Ground-space overlaps and the gap of a qutrit chain with a matrix-product ground state

On an infinite chain with the states |0⟩, |1⟩, |2⟩, Ω has amplitudes ⋯A(s₁)A(s₂)⋯, where
A(0) = [[0,0], [0,2]]
A(1) = [[1,−1], [2,−1]]
A(2) = [[1,0], [0,0]]
In H = Σhᵢ, each h projects 2 adjacent sites on the kernel of their density matrix in Ω. Bound the bulk gap Δ.

All bounds are rounded outwards (lower ones down, upper ones up). Percentages come from the printed bounds.

The entries of A(s₁)A(s₂) give the 2-site states that occur in Ω:
(1,1): −|11⟩ + |12⟩ + |21⟩ + |22⟩
(1,2): −2|10⟩ − |21⟩
(2,1): 4|01⟩ + 2|12⟩
(2,2): 4|00⟩ − 2|01⟩ − 2|10⟩ − |11⟩
They span 4 of 9 dimensions. Products of length 2 span all 2×2 matrices and 3 sites have exactly 4 zero-energy states. So on any longer stretch those differ only by their end indices, and Ω is the infinite chain's only one.

Lower bounds. Let εₘ be the least nonzero level of m consecutive terms with open ends. Terms more than 1 apart commute, so their products are ≥ 0, and ‖h‖ ≤ 1. Squaring the block and adding its translates, as Knabe did, then gives Δ ≥ (mεₘ − 1)/(m − 1), which no length below makes positive. A semidefinite program also finds a γ for which H² − γH splits into positive m-term pieces and positive distant products, so Δ ≥ γ.
m | largest matrix | εₘ ≥ | unknowns in the program | γ | seconds
2 | 25 | 0.1212 | 8 | fails (≈ −0.31) | 0.02
3 | 79 | 0.1308 | 233 | 0.110 | 0.1
4 | 241 | 0.1243 | 2852 | 0.1269 | 8
5 | 727 | 0.1298 | – | not run | 0.5

The transfer map E(X) = ΣA(s)XA(s)ᵀ is [[2,−1,−1,1], [2,−1,−2,1], [2,−2,−1,1], [4,−2,−2,5]] on X₁₁,X₁₂,X₂₁,X₂₂. From (x − 1)(x³ − 4x² − 7x + 6) = 0 its top eigenvalue is λ = 5.136, with left eigenvector L = [[1,−0.4185], [−0.4185,1.202]] and right R = [[1,0.8370], [0.8370,4.810]]. The next in modulus is −1.789, so the correlation length is 0.948.

Inner products of n-site ground states are entries of Eⁿ:
E²: [[4,−1,−1,5], [2,1,0,4], [2,0,1,4], [20,−8,−8,25]]
E³: [[24,−11,−11,27], [22,−11,−12,23], [22,−12,−11,23], [108,−46,−46,129]]
E⁴: [[112,−45,−45,137], [90,−33,−34,114], [90,−34,−33,114], [548,−228,−228,661]]
E⁵: [[592,−251,−251,707], [502,−217,−218,593], [502,−218,−217,593], [2828,−1186,−1186,3397]]
They fix δ = ‖G_XY G_YZ − G_XYZ‖, where G projects on the zero-energy states of adjacent stretches X, Y, Z. Following Fannes, Nachtergaele and Werner, cover the chain by blocks XY of m terms, s = |X| = |Z| sites apart. Each is at least εₘ(1 − G), and those projectors add up to an operator with gap at least 1 − 2δ. Averaging over the s placements gives Δ ≥ (s/m)εₘ(1 − 2δ):
2+1+2 sites: δ ≤ 0.819, no bound
2+2+2 sites: δ ≤ 0.173, Δ ≥ (2/3)·0.1308·0.654 ≥ 0.0570
3+2+3 sites: δ ≤ 0.17, Δ ≥ (3/4)·0.1243·0.66 ≥ 0.0615
3+3+3 sites: δ ≤ 0.0764, Δ ≥ (3/5)·0.1298·0.8472 ≥ 0.0659
Nachtergaele's martingale method instead sorts an excitation by the leftmost site Z at which it leaves the ground space. If YZ has n sites and m terms, X is infinite and δ√n < 1, then Δ ≥ εₘ(1 − δ√n)²/m:
∞+2+1 sites: δ ≤ 0.17, δ√3 ≤ 0.295, Δ ≥ 0.1212·0.705²/2 ≥ 0.0301
∞+3+1 sites: δ ≤ 0.0774, δ√4 ≤ 0.155, Δ ≥ 0.1308·0.845²/3 ≥ 0.0311
∞+4+1 sites: δ ≤ 0.0232, δ√5 ≤ 0.052, Δ ≥ 0.1243·0.948²/4 ≥ 0.0279
∞+5+1 sites: δ ≤ 0.00875, δ√6 ≤ 0.022, Δ ≥ 0.1298·0.978²/5 ≥ 0.0248

One site has density matrix [[0.741,−0.135,−0.0224], [−0.135,0.227,−0.0104], [−0.0224,−0.0104,0.0320]]. A single mode Σₓe^(ikx)(Oₓ − ⟨O⟩)Ω is orthogonal to Ω, so Δ is at most its energy f/S, where f and S are the Fourier sums over all x of ⟨O₀†HOₓ⟩ and of the connected Cₓ = ⟨O₀†Oₓ⟩. Cₓ and S come from unrounded values:
O | ⟨O⟩ | C₀, C₁, C₂ | f | k | S | Δ ≤
|0⟩⟨0| | 0.741 | 0.192, 0.0284, 0.0132 | 0.08054 + 0.02430 cos k | π | 0.1678 | 0.336
|0⟩⟨1| | −0.135 | 0.209, 0.0431, 0.0576 | 0.0831 + 0.00751 cos k | 0 | 0.404 | 0.225
|0⟩⟨2| | −0.0224 | 0.0315, −0.000503, 0.00290 | 0.02045 − 0.00001496 cos k | π | 0.04010 | 0.511
|1⟩⟨0| | −0.135 | 0.722, 0.0431, 0.0576 | 0.499 + 0.121 cos k | π | 0.780 | 0.485
|1⟩⟨1| | 0.227 | 0.176, −0.0138, 0.0139 | 0.09468 − 0.02111 cos k | 0 | 0.1706 | 0.432
|1⟩⟨2| | −0.0104 | 0.0319, 0.0000582, 0.00114 | 0.0456 − 0.00110 cos k | 0 | 0.0341 | 1.31
|2⟩⟨0| | −0.0224 | 0.740, −0.000503, 0.00290 | 1.36 − 0.0222 cos k | 0 | 0.744 | 1.80
|2⟩⟨1| | −0.0104 | 0.227, 0.0000582, 0.00114 | 0.4198 − 0.003798 cos k | 0 | 0.2296 | 1.82
|2⟩⟨2| | 0.0320 | 0.0310, 0.00521, 0.00140 | 0.0397 + 0.00769 cos k | 0 | 0.0442 | 1.08
Optimizing a plane wave of one tensor that replaces the A's on 1, 2, 3, 4, 5 sites (8, 24, 72, 216, 648 parameters, 2 s) gives Δ ≤ 0.1336, 0.1302, 0.1294, 0.1293, 0.1292 at k = π.

So 0.1269 ≤ Δ ≤ 0.1292, a width of 1.8% of the upper bound. Overlapping blocks reach 51% of the upper bound, and the martingale method 24%.